Contact wells on a line

(a) A particle on the line has H = −d²/dx² − Σgᵢδ(x − xᵢ) (ħ²/2m = 1), with g = (1, 1) at the points 0, 1. Enclose the lowest energy E₀.
(b) As in (a), with g = (1, 3/2).
(c) As in (a), with g = (1, 2).

Bounds are rounded outwards (lower ones down, upper ones up). Gaps and percentages come from the rounded numbers as printed.

(a) At fixed values v on the wells, the least ∫(ψ′² + κ²ψ²) is κv·Mv. A stretch of length L adds coth κL to M's diagonal at both ends and −1/sinh κL between them, and a half-line adds 1. So E₀ ≥ −κ² exactly when κM − diag g ≥ 0, and as no off-diagonal entry is positive it is enough that κ(Mv)ᵢ ≥ gᵢvᵢ for one positive v. Rational e^κ makes M rational.

κ = ln(11/5) gives (coth, 1/sinh) = (73/48, 55/48) for L = 1. With v = (1, 1),
  (11/8) ln(11/5) ≥ 1, as (Mv)₁ = 121/48 − 55/48 = 11/8
  (11/8) ln(11/5) ≥ 1, as (Mv)₂ = −55/48 + 121/48 = 11/8
so E₀ ≥ −ln²(11/5) > −0.622.

κ = ln 2 gives (coth, 1/sinh) = (5/3, 4/3) for L = 1. Then v = (1, 1) has Mv = (4/3, 4/3), and κv·Mv = (4/3 + 4/3) ln 2 < 1 + 1 = Σgv². So E₀ ≤ −ln²2 < −0.480.

So −0.622 ≤ E₀ ≤ −0.480, a gap of 26% of |E₀|. Numerically (uncertified) E₀ ≈ −0.5459. On the same scale the lower bound misses it by 14%, and the upper by 12%.

(b) κ = ln 3 gives (coth, 1/sinh) = (5/4, 3/4) for L = 1. With v = (1, 1),
  (3/2) ln 3 ≥ 1, as (Mv)₁ = 9/4 − 3/4 = 3/2
  (3/2) ln 3 ≥ 3/2, as (Mv)₂ = −3/4 + 9/4 = 3/2
so E₀ ≥ −ln²3 > −1.207.

κ = ln(5/2) gives (coth, 1/sinh) = (29/21, 20/21) for L = 1. With v = (3, 4),
  (10/3) ln(5/2) ≥ 3, as (Mv)₁ = 50/7 − 80/21 = 10/3
  (20/3) ln(5/2) ≥ 6, as (Mv)₂ = −20/7 + 200/21 = 20/3
so E₀ ≥ −ln²(5/2) > −0.840.

κ = ln(7/3) gives (coth, 1/sinh) = (29/20, 21/20) for L = 1. Then v = (1, 1) has Mv = (7/5, 7/5), and κv·Mv = (7/5 + 7/5) ln(7/3) < 1 + 3/2 = Σgv². So E₀ ≤ −ln²(7/3) < −0.717.

So −0.840 ≤ E₀ ≤ −0.717, a gap of 15% of |E₀|. Numerically (uncertified) E₀ ≈ −0.8153. On the same scale the lower bounds −1.207 and −0.840 miss it by 48% and 3.0%, and the upper by 12%.

(c) κ = ln 4 gives (coth, 1/sinh) = (17/15, 8/15) for L = 1. With v = (1, 1),
  (8/5) ln 4 ≥ 1, as (Mv)₁ = 32/15 − 8/15 = 8/5
  (8/5) ln 4 ≥ 2, as (Mv)₂ = −8/15 + 32/15 = 8/5
so E₀ ≥ −ln²4 > −1.922.

κ = ln 3 gives (coth, 1/sinh) = (5/4, 3/4) for L = 1. With v = (4, 7),
  (15/4) ln 3 ≥ 4, as (Mv)₁ = 9 − 21/4 = 15/4
  (51/4) ln 3 ≥ 14, as (Mv)₂ = −3 + 63/4 = 51/4
so E₀ ≥ −ln²3 > −1.207.

κ = ln(11/4) gives (coth, 1/sinh) = (137/105, 88/105) for L = 1. Then v = (1, 1) has Mv = (22/15, 22/15), and κv·Mv = (22/15 + 22/15) ln(11/4) < 1 + 2 = Σgv². So E₀ ≤ −ln²(11/4) < −1.023.

So −1.207 ≤ E₀ ≤ −1.023, a gap of 15% of |E₀|. Numerically (uncertified) E₀ ≈ −1.1975. On the same scale the lower bounds −1.922 and −1.207 miss it by 61% and 0.79%, and the upper by 15%.